The 3dσ level of NB¹¹⁺ at R = 0.8 bohr

An electron in ℝ³ has H = −½Δ − 7/r_A − 5/r_B in atomic units, with A and B fixed 0.8 apart. In ξ = (r_A+r_B)/0.8 and η = (r_B−r_A)/0.8, 3dσ has axial angular momentum m = 0, no node in ξ and 2 nodes in η. We enclose the 3dσ eigenvalue E.

Bounds are rounded outwards (lower ones down, upper ones up). Gaps and percentages come from the printed numbers, unless stated otherwise.

At R = 0 the level is the 3d state of charge 12, at −8. 1sσ, 2pσ and 3dσ never cross, so at large R they end at −49/2 (n = 1 on A), −25/2 (n = 1 on B) and −49/8 (n = 2 on A), 3dσ with parabolic numbers n₁ = 0, n₂ = 1.

With E = −(25/8)p², 2r_Ar_B(H−E) splits into
X = −∂(ξ²−1)∂ + p²(ξ²−1) − 9.6ξ on ξ > 1 and Y = −∂(1−η²)∂ + p²(1−η²) − 1.6η on |η| < 1.
Let α be X's lowest eigenvalue, and β Y's third. Both grow with p, and they cancel at the p of 3dσ. So any p and λ with α ≥ λ ≥ −β prove E ≥ −(25/8)p², and the reverse inequalities prove the reverse.

For a lower bound take p = 1.875 and λ = −7.8, and put ν = 9.6/2p = 64/25 and x = 3.75(ξ−1). Expand in Laguerre functions, f = e^(−x/2) Σ cₖLₖ(x). X is the diagonal 7.5(k+1/2) − ν(ν−1) − 9.6, plus D†D with D = x d/dx + x/2 − 39/25. D†D is a sum of squares that link neighbouring k. Dropping the squares that reach k ≥ 2 can only lower X + 7.8. It leaves a diagonal tail ≥ 12.9 and this form, exact in the proof and rounded here:
−2.044c₀² + 5.456c₁² + (1.56c₀ + c₁)².
Gaussian elimination, here and below on the exact form, gives the pivots 0.390 (c₀), 0.216 (c₁). Each negative one counts an eigenvalue under λ, and with no negative pivot, α ≥ −7.8.

On series Σ (2l+1)uₗPₗ(η) of Legendre polynomials, Y − 7.8 has the form Σ [(2l+1)(l²+l−9.4)uₗ² + 1.6(l+1)(uₗ−uₗ₊₁)² + 3.515625(l+1)(l+2)(uₗ−uₗ₊₂)²/(2l+3)]. Dropping the squares that reach l ≥ 6 leaves a tail ≥ 32.6 and this symmetric 6×6 band matrix:
l | diagonal | to l+1 | to l+2 | pivot
0 | −5.456 | −1.6 | −2.344 | −5.46
1 | −13.18 | −3.2 | −4.219 | −12.7
2 | −0.6295 | −4.8 | −6.027 | 0.874
3 | 41.43 | −6.4 | −7.813 | 24.8
4 | 115.8 | −8 | – | 28.4
5 | 242.4 | – | – | 228
With 2 negative pivots, β ≥ 7.8 and E ≥ −(25/8)(1.875)² ≥ −10.99.

For an upper bound keep every square, but set the coefficients with k ≥ 2 or l ≥ 6 to zero, which can only raise α and β. At p = 1.86, λ = −7.82 and ν = 80/31, X + 7.82 gives
−2.139c₀² + 5.301c₁² + (1.581c₀ + c₁)² + (0.5806c₁)²,
which is about −0.24 at (c₀, c₁) = (4, −1), so α < −7.82. Y − 7.82 gives Σ [(2l+1)(l²+l−9.42)uₗ² + 1.6(l+1)(uₗ−uₗ₊₁)² + 3.4596(l+1)(l+2)(uₗ−uₗ₊₂)²/(2l+3)]:
l | diagonal | to l+1 | to l+2 | pivot
0 | −5.514 | −1.6 | −2.306 | −5.51
1 | −13.31 | −3.2 | −4.152 | −12.8
2 | −0.8629 | −4.8 | −5.931 | 0.601
3 | 41.10 | −6.4 | −7.688 | 16.0
4 | 125.0 | −8 | – | −63.9
5 | 262.8 | – | – | 273
With 3 negative pivots, β < 7.82 and E < −10.81.

Keeping N Laguerre and L Legendre terms, and tuning p, gives these bounds on E. The spreads are the distances between the two bounds on α, and on β, at the true p.
N | L | α spread | β spread | lower | upper | gap/(−E) | time
0 | 0 | – | – | −29.1 | none | – | 6 ms
2 | 4 | 0.02 | 1 | −13.5 | −10.7 | 26% | 10 ms
2 | 6 | 0.02 | 0.006 | −10.925 | −10.882 | 0.39% | 8 ms
3 | 8 | 4×10⁻⁵ | 4×10⁻⁶ | −10.889918 | −10.889829 | 0.00082% | 8 ms
4 | 8 | 9×10⁻⁷ | 4×10⁻⁶ | −10.8898609 | −10.8898528 | 7.4×10⁻⁵% | 8 ms
5 | 10 | 4×10⁻⁸ | 7×10⁻¹⁰ | −10.889853515 | −10.889853444 | 6.5×10⁻⁷% | 10 ms
The first row, with no squares, solves 2p + 4.8/p − 23.04/p² = 5.2. With long cuts but one whole group of squares omitted, the bound is −17.3 without p²(1−η²) (59% too low), −14.2 without 1.6(1−η) (30% too low) and −13.9 without D†D (28% too low).

Uncertified, the eigenfunctions of X and Y for 3dσ have ⟨ξ⟩ = 1.421, ⟨ξ²⟩ = 2.173, ⟨η⟩ = −0.019 and ⟨η²⟩ = 0.457. So ⟨1/r_A⟩ = (5/2)(1.421 − 0.019)/(2.173 − 0.457) = 2.04, ⟨1/r_B⟩ = (5/2)(1.421 + 0.019)/(2.173 − 0.457) = 2.10. Their unrounded values give ⟨−½Δ⟩ = 13.9 and, by the virial theorem, dE/dR = −3.8.

Changing the number of η nodes from 2, cuts that reach a gap of 0.01% before rounding give:
level | ξ, η nodes | p | N | L | E
1sσ | 0, 0 | 3.1 | 2 | 8 | [−30.838, −30.835]
2pσ | 0, 1 | 2.6 | 2 | 6 | [−21.265, −21.262]
3dσ | 0, 2 | 1.9 | 3 | 7 | [−10.891, −10.889]
4fσ | 0, 3 | 1.3 | 4 | 7 | [−4.9079, −4.9076]
5gσ | 0, 4 | 0.97 | 5 | 7 | [−2.9600, −2.9596]